Bazley against Temple for (τ⁻, p̄, ¹²C)

With rounded mass ratios and Coulomb forces alone, (τ⁻, p̄, ¹²C) has masses 15/8, 1 and 12 and charges −1, −1 and 6. In the 3D continuum (ħ = 1),
H = 4p₁²/15 + p₂²/2 + p₃²/24 + 1/r₁₂ − 6/r₁₃ − 6/r₂₃.
E is the bottom of the spectrum at zero total momentum.

Final and intermediate bounds are rounded outwards (lower ones down, upper ones up), with the masses around a fixed centre rounded up. Gaps come from the printed bounds.

1. Bazley's projection. Since p₃² = (p₁ + p₂)² = 0.4p₁² − 2p₂²/3 + (5/3)(0.6p₁ + p₂)², the kinetic energy is at least that of masses 1.77 and 1.06 around a fixed centre. Without 1/r₁₂ the ground state is exp(−10.62r₁₃ − 6.36r₂₃), at −31.86 − 19.08 = −50.94, and the next level is 14.31 higher. That alone gives E ≥ −50.94. The bare ground state has ⟨r₁₂⟩ = 3/21.24 + 3/12.72 − (3·10.62² + 7·10.62·6.36 + 3·6.36²)/(2·16.98³) ≤ 0.2819, so by Cauchy–Schwarz 1/r₁₂ is at least 1/0.2819 times its projector. That lifts this one state and leaves the next level where it is.
E ≥ −50.94 + min(1/0.2819, 14.31) ≥ −47.393. It also shows that H's second level is at least −36.63.

2. Unscreened exponents. For ψ = exp(−9.73r₁₃ − 5.54r₂₃),
Hψ/ψ = −45.8154275 + 1/(6000r₁₃) + 1/(600r₂₃) + 1/r₁₂ − (269521/60000)·cos θ, with θ the angle at 3.
1/r₁₃ has mean and standard deviation 9.73, and 1/r₂₃ has 5.54; cos θ has mean 0 and variance 1/3. These are independent. Particle 2's cloud has the potential 1/r − (5.54 + 1/r)e^(−11.08r), and ⟨1/r₁₂²⟩ = ∫k dk/((1 + k²/378.6916)(1 + k²/122.7664))².
⟨1/r₁₂⟩ = 9.73·5.54·(9.73² + 3·9.73·5.54 + 5.54²)/15.27³ ≈ 4.346143
⟨1/r₁₂²⟩ = 2·53.9042²·125.3645/63.9813² − 8·53.9042⁴·ln(9.73/5.54)/63.9813³ ≈ 32.72450, so Var(1/r₁₂) ≈ 13.836
⟨1/(r₁₂r₁₃)⟩ = 9.73²·5.54·20.81/15.27² ≈ 46.80901, so their covariance is about 4.5210
⟨1/(r₁₂r₂₃)⟩ = 5.54²·9.73·25/15.27² ≈ 32.01801, so their covariance is about 7.9404
⟨cos θ/r₁₂⟩ = 53.9042²/15.27³ ≈ 0.81607
H's mean is −45.8154275 + (1/6000)·9.73 + (1/600)·5.54 + 4.346143, between −41.459 and −41.458, so E ≤ −41.458. Its variance, about ((1/6000)·9.73)² + ((1/600)·5.54)² + (269521/60000)²/3 + 13.836 + (1/3000)·4.5210 + (1/300)·7.9404 − (269521/30000)·0.81607, is at most 13.26.
Temple's inequality, mean − variance/(second level − mean), gives E ≥ −41.459 − 13.26/(41.458 − 36.63) ≥ −44.206.

3. Screened exponents. For ψ = exp(−9.5r₁₃ − 5r₂₃),
Hψ/ψ = −41.36875 − 17/(120r₁₃) − 7/(12r₂₃) + 1/r₁₂ − (95/24)·cos θ.
1/r₁₃ has mean and standard deviation 9.5, and 1/r₂₃ has 5.
⟨1/r₁₂⟩ = 9.5·5·(9.5² + 3·9.5·5 + 5²)/14.5³ ≈ 4.015950
⟨1/r₁₂²⟩ = 2·47.5²·115.25/65.25² − 8·47.5⁴·ln(9.5/5)/65.25³ ≈ 28.05765, so Var(1/r₁₂) ≈ 11.930
⟨1/(r₁₂r₁₃)⟩ = 9.5²·5·19.5/14.5² ≈ 41.85196, so their covariance is about 3.7004
⟨1/(r₁₂r₂₃)⟩ = 5²·9.5·24/14.5² ≈ 27.11058, so their covariance is about 7.0308
⟨cos θ/r₁₂⟩ = 47.5²/14.5³ ≈ 0.74009
H's mean is −41.36875 − (17/120)·9.5 − (7/12)·5 + 4.015950, between −41.616 and −41.615, so E ≤ −41.615. Its variance, about ((17/120)·9.5)² + ((7/12)·5)² + (95/24)²/3 + 11.930 − (17/60)·3.7004 − (7/6)·7.0308 − (95/12)·0.74009, is at most 12.37.
Temple's inequality gives E ≥ −41.616 − 12.37/(41.615 − 36.63) ≥ −44.098.

4. Retuned exponents, aimed at Temple's bound. For ψ = exp(−9.65r₁₃ − 5.25r₂₃),
Hψ/ψ = −1047419/24000 − 59/(1200r₁₃) − 0.3125/r₂₃ + 1/r₁₂ − 4.221875·cos θ.
1/r₁₃ has mean and standard deviation 9.65, and 1/r₂₃ has 5.25.
⟨1/r₁₂⟩ = 9.65·5.25·(9.65² + 3·9.65·5.25 + 5.25²)/14.9³ ≈ 4.17608
⟨1/r₁₂²⟩ = 2·50.6625²·120.685/65.56² − 8·50.6625⁴·ln(9.65/5.25)/65.56³ ≈ 30.2851, so Var(1/r₁₂) ≈ 12.845
⟨1/(r₁₂r₁₃)⟩ = 9.65²·5.25·20.15/14.9² ≈ 44.3728, so their covariance is about 4.0736
⟨1/(r₁₂r₂₃)⟩ = 5.25²·9.65·24.55/14.9² ≈ 29.4120, so their covariance is about 7.4876
⟨cos θ/r₁₂⟩ = 50.6625²/14.9³ ≈ 0.77592
H's mean is −1047419/24000 − (59/1200)·9.65 − 0.3125·5.25 + 4.17608, between −41.582 and −41.581, so E ≤ −41.581. Its variance, about ((59/1200)·9.65)² + (0.3125·5.25)² + 4.221875²/3 + 12.845 − (59/600)·4.0736 − 0.625·7.4876 − 8.44375·0.77592, is at most 10.08.
Temple's inequality gives E ≥ −41.582 − 10.08/(41.581 − 36.63) ≥ −43.618.

Result: −43.618 ≤ E ≤ −41.615. Relative to the trial state's total binding, 41.615, the gaps are 22.4% (no repulsion), 13.9% (Bazley), 6.2% (Temple, unscreened exponents), 6.0% (Temple, screened exponents) and 4.8% (Temple, retuned exponents). A large basis gives −41.673 (uncertified), 1.945 above the lower bound and 0.058 below the upper. By Eckart's inequality, the ground state's weight in exp(−9.5r₁₃ − 5r₂₃) is at least (41.615 − 36.63)/(43.618 − 36.63) ≥ 0.71.